Spin conditions in density-matrix bounds: the As⁻ ion, (4e, 8o)

H is the Coulomb Hamiltonian of 4 electrons in the 8 natural orbitals of a CASSCF/cc-pVDZ solution, averaged equally over ³B₁g and ¹Ag, with 15 inner orbitals (6 ag, 1 b₁g, 1 b₂g, 1 b₃g, 2 b₁u, 2 b₂u, 2 b₃u) kept full. This finite model is defined by its integrals in double precision, and its lower bounds say nothing about the continuum.

Orbitals (D2h labels; outer means beyond the valence shells):
1 (b₁u), 2 (b₂u), 3 (b₃u): 4p
4 (ag), 5 (b₃g), 6 (b₂g), 7 (ag), 8 (b₁g): outer d

The determinant Φ with occupations |21100000⟩ and unpaired spins up lies at −2234.1279 hartree. E is H's lowest triplet eigenvalue, in millihartree (mEh) from there, and −E will be called the correlation energy. How much does each way of imposing the spin tighten the lower bound, and can the bounds order the triplet and the singlet of this H?

Energy bounds are rounded outwards (lower ones down, upper ones up). The gaps and percentages that follow come from the printed numbers.

⟨H⟩ is linear in the one- and two-electron density matrices (the moments), so its minimum under conditions that every state obeys is a lower bound, here certified in interval arithmetic. The minimizing moments are called the optimum. With annihilators a, occupations n = a†a and their total N, ⟨B†B⟩ ≥ 0 for any linear combination B of monomials aa (D), a†a† (Q) or a†a (G). For aaa (T1) or a†aa (T2), the three-electron terms cancel in ⟨B†B + BB†⟩ ≥ 0. T2′ is ⟨B†B + CC†⟩ ≥ 0, where C is of type a†aa and B adds single annihilators to it.

Full CI (48 ³B₁g functions) gives a state Ψ with the leading weights |21100000⟩ 0.982, |01120000⟩ 0.0028, |10111000⟩ 0.0023, |11010100⟩ 0.0020, |20000011⟩ 0.0020, |01100200⟩ 0.0017 and occupations 1.978, 0.993, 0.993, 0.010, 0.009, 0.009, 0.005, 0.005. Another triplet lies only about 0.59 mEh higher, so an optimum may resemble a mixture of states more than Ψ. Ψ proves E ≤ −29.146 and is numerically exact, so a lower bound's gap to that is its own slack. The lowest singlet (¹Ag, led by |22000000⟩ 0.589, |20200000⟩ 0.370) is at most 13.365 and the lowest quintet (⁵Au, led by |11110000⟩ 0.777, |11100010⟩ 0.218) is at most 527.3.

With only ⟨X(N − 4)⟩ = 0, for X = 1 or a†a, every spin is admitted. ⟨X(S_z − 1)⟩ = 0 admits every S ≥ 1. ⟨S²⟩ = 2 on spin-averaged moments admits mixtures, such as 2/3 singlet and 1/3 quintet (2/3×0 + 1/3×6 = 2). Those trial states give 2/3×13.365 + 1/3×527.3 ≈ 184.7, which is above E, so this mixture does no harm. One can also fix ⟨S²⟩ together with any S_z of the triplet. In the top component, S_z = 1, which is Ψ's and has 3 ↑ and 1 ↓ electrons, ⟨S₋S₊⟩ = 2 − 1×2 = 0, so ⟨XS₊⟩ = 0 as well.

Lower bounds on E, with gaps over the correlation energy (– was not run):
imposed | moments | DQG | DQG+T1 | DQG+T1+T2′ | seconds | ⟨S²⟩ at DQG
no spin | 187 | −38.91 (34%) | −37.81 (30%) | −31.53 (8.2%) | 0.3/0.5/2.0 | 2.11
S², averaged | 187 | −37.82 (30%) | −37.56 (29%) | −30.518 (4.7%) | 0.3/0.5/1.8 | 2.00
S_z = 1 alone | 444 | −33.09 (14%) | −32.97 (13%) | – | 0.7/1.5 | 2.01
S², S_z = 0 | 444 | −37.53 (29%) | −37.42 (28%) | – | 0.7/1.3 | 2.00
S², S_z = 1, S₊ | 444 | −32.78 (12%) | −32.66 (12%) | −29.225 (0.27%) | 0.6/1.4/7.6 | 2.00

The top component closes 58% of the averaged DQG gap.

Even in the top component, the DQG optimum violates T1, for example on orbitals 1, 2, 3 [4p] and 5, 6 [outer d]. Take B₁ = a₆↑a₃↑a₁↑ and B₂ = a₅↑a₂↑a₁↑ (braces are anticommutators).
rounded mean of | Ψ | DQG
{B₁†, B₁} = n₁↑n₃↑n₆↑ + (1−n₁↑)(1−n₃↑)(1−n₆↑) = 1 − n₁↑ − n₃↑ − n₆↑ + n₁↑n₃↑ + n₁↑n₆↑ + n₃↑n₆↑ | 0.00054 | 0.00068
{B₂†, B₂} = n₁↑n₂↑n₅↑ + (1−n₁↑)(1−n₂↑)(1−n₅↑) | 0.00054 | 0.00052
{B₁†, B₂} = [n₁↑ + (1−n₁↑)]a†₃↑a†₆↑a₅↑a₂↑ = a†₃↑a†₆↑a₅↑a₂↑ | −0.00052 | −0.00097
In the last column the cross term's size exceeds the Cauchy–Schwarz limit √(0.00068×0.00052) = 0.00059. For B = B₁ + B₂, ⟨B†B + BB†⟩ = 0.00068 + 0.00052 − 2×0.00097 = −0.00074, against 0.00004 in Ψ. Alone, this 2×2 block gains next to nothing.

There too, the DQG optimum violates T2, for example on orbitals 1, 2, 3 [4p] and 4, 6, 8 [outer d]. Take B₁ = a†₂↑a₆↑a₄↑, B₂ = a†₃↑a₂↑a₁↑ and B₃ = a†₈↑a₄↑a₁↑, with {B₁†, B₂} = 0.
rounded mean of | Ψ | DQG
{B₁†, B₁} = (1−n₂↑)n₄↑n₆↑ + n₂↑(1−n₄↑)(1−n₆↑) = n₂↑ − n₂↑n₄↑ − n₂↑n₆↑ + n₄↑n₆↑ | 0.98553 | 0.98335
{B₂†, B₂} = n₁↑n₂↑(1−n₃↑) + (1−n₁↑)(1−n₂↑)n₃↑ | 0.00479 | 0.00505
{B₃†, B₃} = n₁↑n₄↑(1−n₈↑) + (1−n₁↑)(1−n₄↑)n₈↑ | 0.00110 | 0.00060
{B₁†, B₃} = [n₄↑ + (1−n₄↑)]a†₆↑a†₈↑a₂↑a₁↑ = a†₆↑a†₈↑a₂↑a₁↑ | −0.02143 | −0.02120
{B₂†, B₃} = [n₁↑ + (1−n₁↑)]a†₂↑a†₈↑a₄↑a₃↑ = a†₂↑a†₈↑a₄↑a₃↑ | 0.00111 | 0.00189
For B = B₁ − 10B₂ + 28B₃, the last column gives ⟨B†B + BB†⟩ = 0.98335 + 100×0.00505 + 784×0.00060 − 56×0.02120 − 560×0.00189 = −0.28685, against 0.50525 in Ψ. Alone, this 3×3 block gains next to nothing.

With averaged moments, the DQG optimum violates T1, for example on orbitals 3 [4p] and 7 [outer d]. For B = a₇↑a₃↓a₃↑, {B†, B} = n₃↑n₃↓n₇↑ + (1−n₃↑)(1−n₃↓)(1−n₇↑) = 1 − n₃↑ − n₃↓ − n₇↑ + n₃↑n₃↓ + n₃↑n₇↑ + n₃↓n₇↑ has the mean 0.006 in the averaged Ψ, but −0.003 in that optimum.

The singlet is bounded with averaged moments and ⟨S²⟩ = 0. With the top component's bounds and the two trial energies, that encloses its height above the triplet.
conditions | singlet ≥ | at least | at most
DQG | 2.25 | 2.25 − (−29.146) = 31.396 | 13.365 − (−32.78) = 46.145
DQG+T1 | 2.35 | 2.35 − (−29.146) = 31.496 | 13.365 − (−32.66) = 46.025
DQG+T1+T2′ | 11.21 | 11.21 − (−29.146) = 40.356 | 13.365 − (−29.225) = 42.590
DQG proves that the triplet is the lower of the two in these orbitals, and the last rung pins the splitting to a width of 2.234, or 5.3% of the trial energies' difference.